Four-photon Rabi model with a Stark term and a Kerr term: lowest level of a sector

A doublet (σz = ±1, σ₊ = σ₋† = |↑⟩⟨↓|) couples to an untruncated oscillator a. In units of a's quantum,
H = a†a + 0.1σz + 0.5σz a†a + 0.25a†²a² + 0.05(a⁴ + a†⁴)(σ₊ + σ₋).
Enclose the lowest energy E among the states that H connects to |0,↑⟩ (no quanta).

Bounds and percentage ranges are rounded outwards (lower ends down, upper ends up). Gaps, misses and percentage errors come from the printed numbers.

a⁴σ₋ annihilates |0,↑⟩, and a†⁴σ₋ and a†⁴σ₊ alternately generate |0,↑⟩, |4,↓⟩, |8,↑⟩, |12,↓⟩, |16,↑⟩, …. In this chain d(n) = ⟨n|H|n⟩ and β(n) = ⟨n−1|H|n⟩², counting sites from 0.
|8j,↑⟩: d(2j) = 8j + 0.1 + 0.5(8j) + 0.25(8j)(8j−1) = 16j² + 10j + 0.1, β(2j) = 0.0025(8j)(8j−1)(8j−2)(8j−3).
|8j+4,↓⟩: d(2j+1) = (8j+4) − 0.1 − 0.5(8j+4) + 0.25(8j+4)(8j+3) = 16j² + 18j + 4.9, β(2j+1) = 0.0025(8j+4)(8j+3)(8j+2)(8j+1).
Thus d = 0.1, 4.9, 26.1, 38.9, 84.1, 104.9, 174.1, 202.9, … and β = 0, 0.06, 4.2, 29.7, 109.2, 290.7, 637.56, 1228.5, ….

For any weight q > 0, a link can lower the energy by at most qψ(n)² + (β/q)ψ(n−1)², by a completed square. So H ≥ diag R, with R(n) = d(n) − q(n) − β(n+1)/q(n+1) and q(0) = 0. The weights q(2j) = 0.2(8j)(8j−1) and q(2j+1) = 0.2(8j+4)(8j+3) give
R(2j) = 16j² + 10j + 0.1 − 0.2(8j)(8j−1) − 0.0125(8j+2)(8j+1) = 2.4j² + 11.3j + 0.075,
R(2j+1) = 16j² + 18j + 4.9 − 0.2(8j+4)(8j+3) − 0.0125(8j+6)(8j+5) = 2.4j² + 5.7j + 2.125.
So R = 0.075, 2.125, 13.775, 10.225, 32.275, … and E ≥ R(0) = 0.075.

Now keep sites 0 to 3 exact. Beyond site 3, R(n) ≥ R(5) = 23.125 ≥ x = 0.0869, so there the pivots of H − x, eliminated inwards by p(n) = d(n) − x − β(n+1)/p(n+1), are at least q(n). From q(4) = 48, rounding down:
p(3): 38.8131 − 109.2/48 → 36.5381
p(2): 26.0131 − 29.7/36.5381 → 25.2002
p(1): 4.8131 − 4.2/25.2002 → 4.6464
p(0): 0.0131 − 0.06/4.6464 → 0.0001
All are positive, so E ≥ 0.0869. The state ψ = (200, −11, 1) has Σψ² = 40122 and Σdψ² = 4000 + 592.9 + 26.1 = 4619, and the links subtract 2(2200√0.06 + 11√4.2) ≥ 1122.8, so ⟨H⟩ ≤ (4619 − 1122.8)/40122 ≤ 0.0872.

The coupling lowers the level by S = d(0) − E ≈ 0.0129. Each row is a separate certificate, whose pivots keep more digits than the worked ones.
last site kept | lower (pivots) | upper (chain cut there) | gap/S | time
1 | 0.0864 | 0.0876 | 0.093 | 5 ms
2 | 0.087080 | 0.087101 | 0.0016 | 6 ms
3 | 0.08708635 | 0.08708723 | 6.8e-5 | 6 ms
4 | 0.087086715 | 0.087086740 | 1.9e-6 | 7 ms

The bound 0.075 misses by 94% of S, of which 49% is ⟨R⟩ − R(0) and 51% the dropped squares. Uncertified, ⟨a†a⟩ ≈ 0.0112 and ⟨σz⟩ ≈ 0.994.

Second-order perturbation theory about site 0 gives 0.1 − 0.06/4.8 ≈ 0.08750000, which is too high by 3.2% of S. Fourth order adds (0.06/4.8²)(0.06/4.8 − 4.2/26) ≈ −0.00038812, and the sum, 0.08711188, is too high by 0.19% to 0.20% of S. Without the even links (rotating-wave approximation) the lowest level is in the pair |0,↑⟩, |4,↓⟩, at 2.5 − √(2.4² + 0.06) ≈ 0.087532, which is too high by 3.5% of S.

With the couplings scaled by λ, new round weights, and the miss and S taken from each row's upper bound:
λ | bound from the least R | E | its miss/S
0.25 | 0.097500 | [0.099217, 0.099218] | 220%
0.5 | 0.09375 | [0.09685, 0.09686] | 99%
1.5 | 0.0250 | [0.0695, 0.0696] | 147%
2 | 0.0000 | [0.0415, 0.0416] | 71%